Ground-state bootstrap of a Kerr oscillator with one- and four-photon driving

A bosonic mode a has, with no cut-off on the number of quanta,
  H = a†²a² − 2(a† + a) − 0.1(a†⁴ + a⁴).
Bound its lowest eigenvalue E₀ on both sides.

Bounds, including derived ones, are rounded outwards (lower ones down, upper ones up). Widths and growth factors come from the printed numbers.

Means are taken in a ground state, averaged over complex conjugation, so they are real. The equation of motion is
  [a, H] = −0.4a†³ + 2a†a² − 2
For y(m, n) = ⟨a†ᵐaⁿ⟩, stationarity is the recursion
  0.4n y(m + 3, n − 1) + 2(m − n) y(m + 1, n + 1) − 0.4m y(m − 1, n + 3) + 0.6n(n − 1) y(m + 2, n − 2) + (m − n)(m + n − 1) y(m, n) − 0.6m(m − 1) y(m − 2, n + 2) + 2n y(m, n − 1) − 2m y(m − 1, n) + 0.4n(n − 2)(n − 1) y(m + 1, n − 3) − 0.4m(m − 2)(m − 1) y(m − 3, n + 1) + 0.1n(n − 3)(n − 2)(n − 1) y(m, n − 4) − 0.1m(m − 3)(m − 2)(m − 1) y(m − 4, n) = 0
Some of its first cases, as ⟨[O, H]⟩ = 0, are
  O = a: −0.4⟨a³⟩ + 2⟨a†a²⟩ − 2 = 0
  O = a²: 3.2⟨a†a³⟩ + 0.8⟨a²⟩ − 4⟨a⟩ = 0
  O = a†a²: 0.4⟨a⁵⟩ − 0.8⟨a†a⁴⟩ + 2⟨a†²a³⟩ − 1.2⟨a³⟩ + 2⟨a†a²⟩ + 2⟨a²⟩ − 4⟨a†a⟩ = 0
  O = a³: 6⟨a†a⁴⟩ − 1.2⟨a†²a³⟩ + 6⟨a³⟩ − 3.6⟨a†a²⟩ − 6⟨a²⟩ − 2.4⟨a⟩ = 0
No operator lowers the ground energy, so ⟨O†[H, O]⟩ ≥ 0:
  O = a: 0.4⟨a⁴⟩ − 2⟨a†²a²⟩ + 2⟨a⟩ ≥ 0
  O = a†: −0.4⟨a⁴⟩ + 2⟨a†²a²⟩ + 4⟨a†a⟩ − 2⟨a⟩ ≥ 0
  O = a†a: 1.6⟨a⁴⟩ + 2⟨a⟩ ≥ 0
  O = a²: 0.8⟨a†a⁵⟩ − 4⟨a†³a³⟩ + 1.2⟨a⁴⟩ − 2⟨a†²a²⟩ + 4⟨a†a²⟩ ≥ 0
  O = a†²: −0.8⟨a†a⁵⟩ + 4⟨a†³a³⟩ − 2.8⟨a⁴⟩ + 26⟨a†²a²⟩ − 4⟨a†a²⟩ + 32⟨a†a⟩ − 8⟨a⟩ + 4 ≥ 0

For a short certificate, H equals −3.48 + v†Gv, where the positive pivots of G's Gaussian elimination show that it is a sum of squares:
  v = (a², a†a, a†², a, a†, 1), G = [0.63616, 0.09832, −0.1, −0.5379, 0.07368, −0.1365; 0.09832, 0.3256, −0.09832, 0.50285, 0.06108, −1.037; −0.1, −0.09832, 0.03824, −0.07368, −0.02603, 0.2954; −0.5379, 0.50285, −0.07368, 1.57494, 0.03774, −1.821; 0.07368, 0.06108, −0.02603, 0.03774, 0.0205, −0.18802; −0.1365, −1.037, 0.2954, −1.821, −0.18802, 3.38302], pivots ≈ 0.64, 0.31, 4.0×10⁻⁴, 0.0058, 3.7×10⁻⁴, 0.0027
So E₀ ≥ −3.48.

By themselves, squares O†O with O above degree 2 add nothing, since their leading terms can't cancel. They count in the rows that impose both ⟨O†O⟩ ≥ 0 and ⟨O†[H, O]⟩ ≥ 0. The table has the least and greatest ⟨H⟩ that the constraints allow, for all O up to a degree, from exactly checked semidefinite duals. The width between them is relative to 0.217, the best upper bound's gain over the best coherent state, whose energy is about −3.232.

constraints | free moments | lower | upper | width | seconds
squares only | 8 | −3.476 | none | — | 0.02
both, degree 2 | 9 | −3.476 | −2.427 | 4.8 | 0.03
both, degree 3 | 12 | −3.44945 | −3.4404 | 0.042 | 0.06
both, degree 4 | 15 | −3.449152811 | −3.449152765 | 2.1×10⁻⁷ | 0.09

A trial state with 70 oscillator states gives E₀ ≤ −3.449152803. With constraints left out at degree 3, each bound's distance from the opposite end of the best interval, [−3.449152811, −3.449152803], grows by the factor in brackets:

restriction | lower | upper
O above degree 2 only annihilates | −3.464 (×50) | −3.364 (×9.7)
O above degree 2 has at most one creation operator | −3.463 (×47) | −3.365 (×9.6)
⟨O†[H, O]⟩ ≥ 0 only to degree 2, stationarity kept | −3.4502 (×3.5) | −3.368 (×9.3)
⟨O†O⟩ only to degree 2 | −3.476 (×90) | −3.127 (×37)

With ⟨H⟩ at most the trial state's energy, the constraints bound other means, beside uncertified values.

mean of | certified at degree 3 | an optimum with squares only
a†a | [1.27568, 1.27640] | 1.30
a†²a² | [1.16838, 1.16932] | 1.16
a† + a | [2.17780, 2.17838] | 2.17
a†² + a² | [1.9798, 1.9822] | 1.91

The best coherent state, rounded to a = 1.1, gives E₀ ≤ −3.228. On the Fock states |0⟩, |1⟩, |2⟩, |3⟩, |4⟩,
  H = [0, −2, 0, 0, −0.2√6; −2, 0, −2√2, 0, 0; 0, −2√2, 2, −2√3, 0; 0, 0, −2√3, 6, −4; −0.2√6, 0, 0, −4, 12],
and the vector (0.62, 1, 0.74, 0.32, 0.1) gives E₀ ≤ −3.32. The ratio ⟨a†²a²⟩/⟨a†a⟩² is in [0.7171, 0.7186], so the number distribution is narrower than Poisson's. The variance of a + a† is in [0.7858, 0.7922], below the vacuum's 1.